22 strictly correlated electrons in a dome-shaped cloud

In continuous three-dimensional space, 22 electrons have a density ρ ∝ (1 − r²/4)^(3/2) for r < 2. Pairs at distance d repel with w = 1/d. V is the least mean repulsion of any plan, a joint distribution of the 22 positions with density ρ.

Bounds on V and on integrals are rounded outwards (lower ones down, upper ones up), and percentages come from the printed numbers unless stated otherwise. The tangent's constant term is rounded down.

For a closed-form bound, project each position stereographically to a unit vector X in four dimensions, with r = 1.1 on the equator. Then 1/d = cc′/|X − X′| for c² = 2.2/(1.21 + r²). By its tangent in |X − X′|² near 1.45², 1/|X − X′| is at least 0.7064 + 0.328 X·X′. The pair sums are squares of Σc and ΣcX less self-terms, and a mean square is at least the squared mean. With ∫ρc ≥ 20.62, ∫ρc² ≤ 19.88 and |∫ρcX| ≥ 1.02, this gives V ≥ ½[0.7064(20.62² − 19.88) + 0.328(1.02² − 19.88)] ≥ 140.

Upper bounds. The mean number N(r) within r is 1, 2, … at r = 0.483, 0.616, 0.712, 0.792, 0.861, 0.924, 0.982, 1.04, 1.09, 1.14, 1.19, 1.24, 1.28, 1.33, 1.38, 1.43, 1.48, 1.54, 1.60, 1.67, 1.76. Cut ρ into 2200 thin shells of equal weight, deal them into 100 equally likely configurations, optimize each one's angles and rotate it at random. Placing electrons at N(r) = t, 1 + t, 2 + t, … for 0 < t < 1 gives V ≤ 154.793, the zigzag t, 2 − t, 2 + t, 4 − t, 4 + t, … gives 154.727, and annealing the deal gives 154.677 (11 s).

Lower bounds. Suppose w ≥ g = u(r) + u(r′) + Σ_{l≤L} K_l(r, r′) P_l(cos θ) at all radii and mutual angles θ, where each kernel K_l is positive semidefinite. Summed over all pairs and self-pairs, its term is a sum of squared multipole moments, which average at least those of ρ (zero for l > 0). So V ≥ 21∫ρu + ½∬ρρK₀ − ½Σ∫ρK_l(r, r). A semidefinite program finds g in 22 radial splines, and interval arithmetic checks it everywhere, lowering it slightly where needed. Gaps to the best plan are relative to its repulsion:
L | unknowns | V ≥ | gap | time | g at r = r′ = 1.2
0 | 253 | 105.402 | 32% | 5 s | 0.417
1 | 506 | 140.498 | 9.2% | 6 s | 0.589 + 0.280 cos θ
2 | 759 | 148.771 | 3.8% | 6 s | 0.644 + 0.361 cos θ + 0.133 P₂
3 | 1012 | 152.915 | 1.1% | 7 s | 0.684 + 0.435 cos θ + 0.224 P₂ + 0.093 P₃
4 | 1265 | 154.123 | 0.36% | 11 s | 0.704 + 0.473 cos θ + 0.277 P₂ + 0.137 P₃ + 0.045 P₄
6 | 1771 | 154.543 | 0.087% | 18 s | 0.720 + 0.506 cos θ + 0.324 P₂ + 0.183 P₃ + 0.087 P₄ + 0.031 P₅ + 0.006 P₆
8 | 2277 | 154.544 | 0.086% | 19 s | 0.720 + 0.506 cos θ + 0.324 P₂ + 0.183 P₃ + 0.087 P₄ + 0.031 P₅ + 0.006 P₆
Terms of g under 0.0005 in size are left out.

So 154.544 ≤ V ≤ 154.677. What follows is uncertified. In the best plan, multipole fluctuations account for 3% of the unrounded gap (l = 1), 4% (l = 2), 5% (l = 3), 7% (l = 4), 4% (l = 5) and 8% (l = 6). The rest is any other l, w − g on the plan's pairs, and discretization.

The bound's derivative approximates the Kantorovich potential v = δV/δρ; a trap −v would balance the repulsion. The last three columns are averages over the best plan, for an electron at r and for the count within r:
r | N(r) | ρ | v − v(1.9) | r² × outward force | distance to nearest neighbour | count's variance
0.28 | 0.20 | 2.2 | 8.92 | 0.19 | 0.86 | 0.2
0.41 | 0.62 | 2.1 | 8.54 | 0.58 | 0.84 | 0.2
0.7 | 2.86 | 1.8 | 7.25 | 2.65 | 0.87 | 1.0
0.88 | 5.29 | 1.6 | 6.21 | 4.84 | 0.89 | 0.8
1 | 7.33 | 1.4 | 5.44 | 6.60 | 0.89 | 1.8
1.1 | 9.23 | 1.3 | 4.77 | 8.13 | 0.95 | 0.7
1.2 | 11.26 | 1.1 | 4.10 | 9.67 | 0.93 | 1.5
1.4 | 15.39 | 0.81 | 2.79 | 12.47 | 1.0 | 2.8
1.5 | 17.31 | 0.65 | 2.17 | 13.62 | 1.0 | 1.6
1.6 | 19.00 | 0.48 | 1.57 | 14.64 | 1.1 | 2.6
1.8 | 21.34 | 0.18 | 0.493 | 16.30 | 1.2 | 0.7
1.9 | 21.87 | 0.068 | 0 | 16.96 | 1.2 | 0.1

How closely the rounded series for g follow w at r = r′ = 1.2 (rounded and not yet lowered, they can slightly exceed it):
θ | w | L = 1 | L = 2 | L = 4 | L = 8
15° | 3.192 | 0.859 | 1.112 | 1.551 | 1.726
30° | 1.610 | 0.831 | 1.040 | 1.332 | 1.413
45° | 1.089 | 0.787 | 0.933 | 1.065 | 1.079
60° | 0.833 | 0.729 | 0.808 | 0.833 | 0.832
75° | 0.684 | 0.661 | 0.684 | 0.675 | 0.682
90° | 0.589 | 0.589 | 0.578 | 0.582 | 0.589
105° | 0.525 | 0.517 | 0.497 | 0.525 | 0.525
120° | 0.481 | 0.449 | 0.447 | 0.480 | 0.481
150° | 0.431 | 0.347 | 0.414 | 0.424 | 0.432
180° | 0.417 | 0.309 | 0.416 | 0.416 | 0.417

Each program's dual is a relaxed pair distribution. In any plan 22 + 2⟨Σ_{i<j} P_l(cos θ)⟩ is a mean square, but these distributions need to keep it nonnegative only for l ≤ L:
l | L = 1 | L = 2 | L = 4 | L = 8 | plan
1 | 0.3 | 0.03 | 0.1 | 0.1 | 0.1
2 | −205 | 1.4 | 0.1 | 0.2 | 0.2
3 | 53 | −208 | 3 | 1.5 | 2.3
4 | 187 | 177 | 4 | 8 | 6
5 | −16 | 16 | −87 | 1.8 | 1.8
6 | −108 | 154 | 142 | 1.7 | 3